Casimir bounds for spins 1 on a polyhedron of 12 triangles and 1 quadrilateral

All 9 sites have spin s = 1. H = Σ J Sᵢ·Sⱼ over 20 bonds:
J = 2 on 1–2, 1–5, 1–7, 2–5, 2–7, 6–8, 6–9, 7–8, 7–9, 8–9
J = 1 on 2–3, 3–4, 3–5, 3–6, 3–8, 4–5, 4–6, 5–6, 5–7, 6–7
Bound E₀, the lowest of its 19,683 energies, by splitting H into solvable pieces.

Bounds are rounded outwards (lower ones down, upper ones up). Gaps, the slack and its shares come from the printed numbers.

If H is a sum of pieces, E₀ is at least the sum of their lowest eigenvalues. S(A) sums the spins on the sites A, so S(A)² = Σ s(s+1) + 2Σ Sᵢ·Sⱼ. Two such spins of sizes a and b, coupled to c (written a ⊗ b → c), have S(A)·S(B) = [c(c+1) − a(a+1) − b(b+1)]/2. Images are under (1 9)(2 8)(5 6).

Minimizing each bond, E₀ ≥ −10×2×1×(1 + 1) − 10×1×(1 + 1) = −60. That would need S₅·S(1,2,3,4,6,7) = −6×2 = −12, below its minimum −7.

A star is a site with some of its neighbours. A linear program shares the couplings among stars:
  0.5 S₅·S(1,2,3,4,7) ≥ −0.5×1×(5 + 1) = −3; likewise S₆·S(3,4,7,8,9)
  0.5 S₅·S(1,2,4,6,7) ≥ −0.5×1×(5 + 1) = −3; likewise S₆·S(4,5,7,8,9)
  0.5 S₃·S(2,4,5,8) ≥ −0.5×1×(4 + 1) = −2.5; likewise S₃·S(2,4,6,8)
  S₇·S(1,2,8,9) ≥ −1×(4 + 1) = −5
  S₁·S(2,5,7) ≥ −1×(3 + 1) = −4; likewise S₉·S(6,7,8)
  S₂·S(1,5,7) ≥ −1×(3 + 1) = −4; likewise S₈·S(6,7,9)
Pairs in several pieces get their full J: 2×1 = 2 on 1–2, 1–7, 2–7; 1 + 2×0.5 = 2 on 1–5, 2–5; 2×0.5 = 1 on 2–3, 3–4, 3–5, 4–5, 5–6, 5–7 (and pairs equivalent by symmetry). So E₀ ≥ −2×3 − 2×3 − 2×2.5 − 5 − 2×4 − 2×4 = −38. No weights do better: ⟨Sᵢ·Sⱼ⟩ = −1.25 on 1–2, 1–5, 6–9, 8–9; −1.5 on 1–7, 7–9; −1 on 2–3, 2–7, 3–5, 3–6, 3–8, 4–5, 4–6, 5–6, 5–7, 6–7, 7–8; −1.75 on 2–5, 6–8; −2 on 3–4 obeys all such inequalities at this energy. But it makes S(1,2,5,7)² = 8 + 2×(−2×1.25 − 1.5 − 1.75 − 2×1) = −7.5, below its minimum 0.

Adding triangles and tetrahedra:
  S(1,2,5,7)² ≥ 0; likewise S(6,7,8,9)²
  0.5 S(3,4,5,6)² ≥ 0
  S₃·S(2,8) ≥ −1×(2 + 1) = −3
  −S₅·S₇ ≥ −1×1 = −1; likewise S₆·S₇
Pairs in several pieces get their full J: 2 − 1 = 1 on 5–7 (and pairs equivalent by symmetry). Subtract the squares' s(s+1) terms, 10×2 = 20. So E₀ ≥ −3 − 2×1 − 20 = −25. Bicliques such as S(3,7)·S(2,5,6,8) gain nothing.

Any state's mean energy bounds E₀ from above. A collinear state with 3, 5, 6, 7 down frustrates 1–2, 3–5, 3–6, 5–6, 5–7, 6–7, 8–9 and gives −8×2 − 5×1 + 5×1 + 2×2 = −12. In a coupled state Sᵢ acts as gᵢS(A) (projection theorem), with g = 1 at first. Joining A to B adds the energy K times the product S(A)·S(B), where K = Σ J gᵢgⱼ over the bonds between them:
  Align S(8,9) to 2: g = 1/2, inner bonds 2×1 = 2.
  S₁ with S₅, 1 ⊗ 1 → 0: product (0 − 2 − 2)/2 = −2, K = 2, energy −4.
  S₆ with S(8,9), 1 ⊗ 2 → 1: product (2 − 2 − 6)/2 = −3, K = 2×2×(1/2) = 2, energy −6; g scales by (2 − 3)/2 = −1/2 and 3/2.
  S₂ with S(6,8,9), 1 ⊗ 1 → 2: product (6 − 2 − 2)/2 = 1, K = 0, energy 0; g scales by 1/2 and 1/2.
  S(2,6,8,9) with S₇, 2 ⊗ 1 → 1: product (2 − 6 − 2)/2 = −3, K = 2×(1/2) + 1×(−1/4) + 2×2×(3/8) = 2.25, energy −6.75; g scales by (6 − 3)/2 = 3/2 and −1/2.
  S(2,6,7,8,9) with S₄, 1 ⊗ 1 → 2: product (6 − 2 − 2)/2 = 1, K = 1×(−3/8) = −0.375, energy −0.375; g scales by 1/2 and 1/2.
  S(2,4,6,7,8,9) with S₃, 2 ⊗ 1 → 1: product (2 − 6 − 2)/2 = −3, K = 1×(3/8) + 1×(1/2) + 1×(−3/16) + 1×(9/32) = 31/32, energy −93/32.
So E₀ ≤ 2 − 4 − 6 − 6.75 − 0.375 − 93/32 = −577/32, with S = 1 carried by S(2,3,4,6,7,8,9).

method | certified E₀ | relative gap to −19.333
20 bonds | ≥ −60.000 | 210%
+ 231 stars | ≥ −38.000 | 96.6%
+ 18 triangles and tetrahedra | ≥ −25.000 | 29%
+ 40 bicliques | ≥ −25.000 | 29%
+ mixtures of S(A)², S(B)², S(A)·S(B) (0.2 s) | ≥ −20.738 | 7.3%
SDP, ⟨O†O⟩ ≥ 0 for O linear in the spins (21 moments, <0.1 s) | ≥ −25.206 | 30%
SDP, O quadratic (372 moments, 0.2 s) | ≥ −19.871 | 2.8%
collinear | ≤ −12.000 | 38%
coupled | ≤ −18.031 | 6.7%
diagonalization (blocks ≤ 750, 0.4 s) | −19.334 to −19.333 | 0

Uncertified ⟨Sᵢ·Sⱼ⟩, averaged over images, in the ground state (coupled state in brackets): 0.528 (0.500) on 1–2, −1.693 (−1.750) on 1–5, −0.805 (−0.563) on 1–7, −1.280 (−0.984) on 2–3, −0.809 (−0.750) on 2–5, −1.245 (−1.313) on 2–7, −1.119 (−1.500) on 3–4, 0.281 (0.281) on 3–5, −0.773 (−0.188) on 4–5, 0.122 (0.000) on 5–6, 0.649 (0.375) on 5–7. The last split's slack, −19.333 + 25 = 5.667, divides among its pieces by how far their means in that state (from unrounded correlations) exceed their minima:
piece | mean | minimum | share with images
S(1,2,5,7)² | 1.25 | 0 | 44%
0.5 S(3,4,5,6)² | 2.02 | 0 | 36%
−S₅·S₇ | −0.65 | −1 | 12%
S₃·S(2,8) | −2.56 | −3 | 8%

Diagonalization finds S = 1 for the ground state. It puts other total spins, led by 0, above −18.831, so at least 0.502 higher.